A pseudospin-7/2 Bose gas with collision energies 5, 8, 0, 3: bounds for all particle numbers

N bosons share the 8 states of a pseudospin f = 7/2, such as the lowest Landau level of a sphere with 7 vortices. With n_F the number of pairs of total spin F = 1, 3, 5, 7,
H = 5 n₁ + 8 n₃ + 3 n₇.
Bound the ground-state energy E_N for every N, and the energy per pair e = lim 2E_N/N².

Bounds are rounded outwards (lower ones down, upper ones up). Gaps and percentages come from the printed numbers.

The energy per pair is linear in the fractions x_F of pairs with each F, and any condensate bounds it from above. In one Zeeman state the x_F are squared Clebsch–Gordan coefficients, and the energies are about 3 for |7/2⟩, 1.615 for |5/2⟩, 3.746 for |3/2⟩ and 3.631 for |1/2⟩. The lowest has x = (0, 0, 6/13, 7/13) and the energy 21/13. Among all superpositions of two Zeeman states, the following have the two lowest interior minima. The state √p |7/2⟩ + √(1 − p) |1/2⟩ has at most 3 p² + 3.6308 (1 − p)² + (15/13) p(1 − p), which is at most 1.928 at p = 0.558. The state √p |7/2⟩ + √(1 − p) |3/2⟩ has 3 p² + (1607/429) (1 − p)² + (36/13) p(1 − p), which is at most 2.344 at p = 0.594. A search over all 8 amplitudes finds nothing below the best of these, so e ≤ 1.616, with x ≈ (0, 0, 0.462, 0.538).

For k = 1, …, 7, the rank-k multipole's square, N + 2 Σ R_k(F) n_F with the 6j symbol R_k(F) = 8{7/2 7/2 F; 7/2 7/2 k}, isn't negative. So G_k = Σ R_k(F) x_F ≥ −1/(N − 1), which tends to 0. Minimizing over the x_F under such conditions bounds e from below. Start from e ≥ 0 at x₅ = 1, and each time impose the violated one that gains most.
1. G₂ = (85 x₁ + 5 x₃ − 55 x₅ + 49 x₇)/105 is −11/21 there. Imposing G₂ ≥ 0 gives e ≥ 1.586, at x₅ = 49/104 and x₇ = 55/104. In its place, G₁ (which was −0.048) would give 0.173 and G₃ (which was −0.013) would give 0.173.
All 7 now hold. As Σ x_F = 1,
5 x₁ + 8 x₃ + 3 x₇ = 165/104 + (315/104) G₂ + (25/26) x₁ + (163/26) x₃,
so for every N, (165/104) N(N − 1) − (315/104) N ≤ 2E_N ≤ (21/13) N(N − 1).

Unrounded, the best condensate has G₁ ≈ 0.40, G₂ ≈ 0.0095, G₃ ≈ 0.11, G₄ ≈ 0.24, G₅ ≈ 0.18, G₆ ≈ 0.058, G₇ ≈ 0.0076. With its energy rounded up to 1.616, the excess of 0.03 over 1.586 comes from the certificate's terms (multiplier times value in the unrounded state), led by (315/104)·0.00952 for G₂ (96%). The other 4% is rounding.

Any q of the bosons have at least the q-particle ground energy, so that energy per pair also bounds e. It can be taken for the plain H, or after subtracting the best multiples of the G_k.
q | levels | e ≥, plain | e ≥, with G_k | gap | time
2 | 4 | 0.000 | 1.586 | 1.9% | <1 ms
3 | 10 | 0.807 | 1.586 | 1.9% | 20 ms
4 | 24 | 1.076 | 1.586 | 1.9% | 40 ms
6 | 94 | 1.292 | 1.586 | 1.9% | 60 ms
8 | 289 | 1.384 | 1.586 | 1.9% | 0.1 s
Gaps are shares of 29/9 − 1.616, the gain over the mean pair energy. So 1.586 ≤ e ≤ 1.616. With the energy capped at that upper bound, the linear program proves that the optimal condensate has x₁ ≤ 0.031 and a spin per boson, √(15.75 G₁), of 2.27 to 2.51.

At finite N, the bounds on E_N are:
N | ≥ (same certificate) | ≥ (linear program at this N) | ≤ (diagonalization) | ≤ (condensate)
6 | 14.7 | 14.7 | 19.4 | 24.3
8 | 32.3 | 32.3 | 38.8 | 45.3
9 | 43.4 | 43.4 | 50.9 | 58.2
12 | 86.5 | 86.5 | 97.0 | 106.7
16 | 166.1 | 166.1 | 181.0 | 193.9